The transverse-field Ising model on a polyhedron of 8 triangles and 9 quadrilaterals, at Γ = 1

With Pauli matrices on 15 sites, H = C − Γ Σ Xᵢ and C = Σ J ZᵢZⱼ over 30 bonds:
J = 2 on 1–6, 1–10, 2–4, 5–8, 6–7, 8–11, 9–10, 10–11, 10–15, 13–14
J = 1 on 1–3, 2–3, 2–9, 3–4, 3–5, 4–9, 7–12, 11–12, 12–13, 12–14, 13–15, 14–15
J = −1 on 1–2, 4–5, 5–6, 6–15, 7–8, 7–13, 8–9, 11–14
Bound the lowest energy E₀.

Bounds are rounded outwards (lower ones down, upper ones up), and the values g(b) are rounded down before they are summed. Errors come from the printed bounds.

C is least, −22, in 40 configurations, such as {2,3,7,8,10,13} down, which frustrates 1–2, 1–6, 2–3, 4–9, 8–9, 11–12, 12–14, 14–15. So −22 − 15×1 = −37 ≤ E₀ ≤ −22. Give each site half of its bonds' energy, of size at most ½Σ|J|. Xᵢ anticommutes with that, so E₀ ≥ −2×√(1² + 2²) − 8×√(1² + 2.5²) − 4×√(1² + 3²) − √(1² + 4²) ≥ −42.786. That ignores frustration. Sharing out only 0.25C, and bounding the rest by C's minimum, E₀ ≥ −0.75×22 − 2×√(1² + 0.5²) − 8×√(1² + 0.625²) − 4×√(1² + 0.75²) − √(1² + 1²) ≥ −34.585.

No off-diagonal element is positive, so E₀ ≥ min Hψ/ψ over configurations, for any ψ > 0 (Barta). Take ψ = r^(C/2) with r = 0.745. If flipping site i raises C by 2bᵢ, then Hψ/ψ = Σ g(bᵢ) with g(b) = −b/2 − 0.745ᵇ, which is at least −4.095 at b = 8, −3.171 at 6, −2.73 at 5, −2.309 at 4, −1.914 at 3, −1.556 at 2, −1.245 at 1, −1 at 0, −0.843 at −1, −0.802 at −2, −0.919 at −3, −1.247 at −4, −1.858 at −5, −2.849 at −6, −6.538 at −8. The worst configuration at 8 of the 25 values of C:
C | configurations | down spins of the worst | Hψ/ψ
−22 | 40 | {2,3,7,8,10,13} | g(8) + 3g(5) + 2g(4) + 2g(3) + 2g(2) + 3g(1) + 2g(0) ≥ −29.578
−20 | 88 | {4,5,6,10,12} | g(8) + 3g(5) + 3g(4) + g(3) + 2g(2) + g(1) + g(0) + 3g(−1) ≥ −29.012
−18 | 188 | {2,7,8,10,13} | g(8) + 2g(5) + 2g(4) + 3g(3) + g(2) + 3g(1) + g(0) + 2g(−2) ≥ −27.81
−6 | 2488 | {2,3,7,8,13} | 3g(5) + g(4) + g(3) + 2g(2) + 2g(1) + 2g(0) + g(−1) + g(−3) + g(−4) + g(−8) ≥ −29.562
−2 | 3128 | {2,7,8,13} | 2g(5) + g(4) + 2g(3) + g(2) + 2g(1) + 2g(0) + g(−1) + g(−2) + g(−3) + g(−6) + g(−8) ≥ −29.594
2 | 3248 | {2,5,6,14} | g(4) + 4g(3) + g(2) + g(1) + g(0) + 2g(−1) + 2g(−2) + g(−3) + g(−6) + g(−8) ≥ −27.362
10 | 1496 | {2,4,5,13,14} | g(3) + 2g(2) + 3g(1) + g(0) + 3g(−1) + g(−3) + g(−4) + 2g(−6) + g(−8) ≥ −26.692
26 | 8 | {6,7} | g(0) + 2g(−2) + 6g(−3) + 3g(−4) + 2g(−5) + g(−8) ≥ −22.113
The other 17 values of C give at least −29.336, so Barta's bound is E₀ ≥ −29.594.

The eigenvector certifies −27.18301 ≤ E₀ ≤ −27.18300. It has mean X ≈ 0.52, and weight ≈ 0.47 on the 40 minima of C. Optimized Barta and Rayleigh bounds, with sizes counted after symmetry, and errors from that upper end relative to the 5.183 that it gains below −22:
  log ψ ∝ C (1 parameter): −29.574 (46%) and −26.390 (15%)
  a weight per bond (15 parameters, 0.1 s): −28.730 (30%) and −26.785 (7.7%)
  + ZᵢZⱼ at distance 2 (38 parameters, 0.9 s): −28.087 (17%) and −27.065 (2.3%)
  + all ZᵢZⱼ (56 parameters, 0.6 s): −27.938 (15%) and −27.093 (1.7%)
  + any function of each bᵢ (78 parameters, 5 s): −27.457 (5.3%) and −27.145 (0.73%)
Minimizing ⟨H⟩ subject only to ⟨O†O⟩ ≥ 0 needs no enumeration. It gives −29.665 (48%; 176 moments) with O spanned by 1 and single Paulis and −29.000 (35%; 542 moments, 0.1 s) with bond ZZ too.

The two simple lower bounds at other fields, each retuned, with wC shared out among the sites and the rest bounded by C's minimum:
Γ | w | anticommutation ≥ | r | Barta ≥ | E₀ ≤
0.25 | 0.05 | −25.17 | 0.611 | −23.41 | −22.77
3 | 0.75 | −59.76 | 0.8647 | −52.80 | −49.83
10 | 1 | −155.39 | 0.9521 | −152.69 | −151.48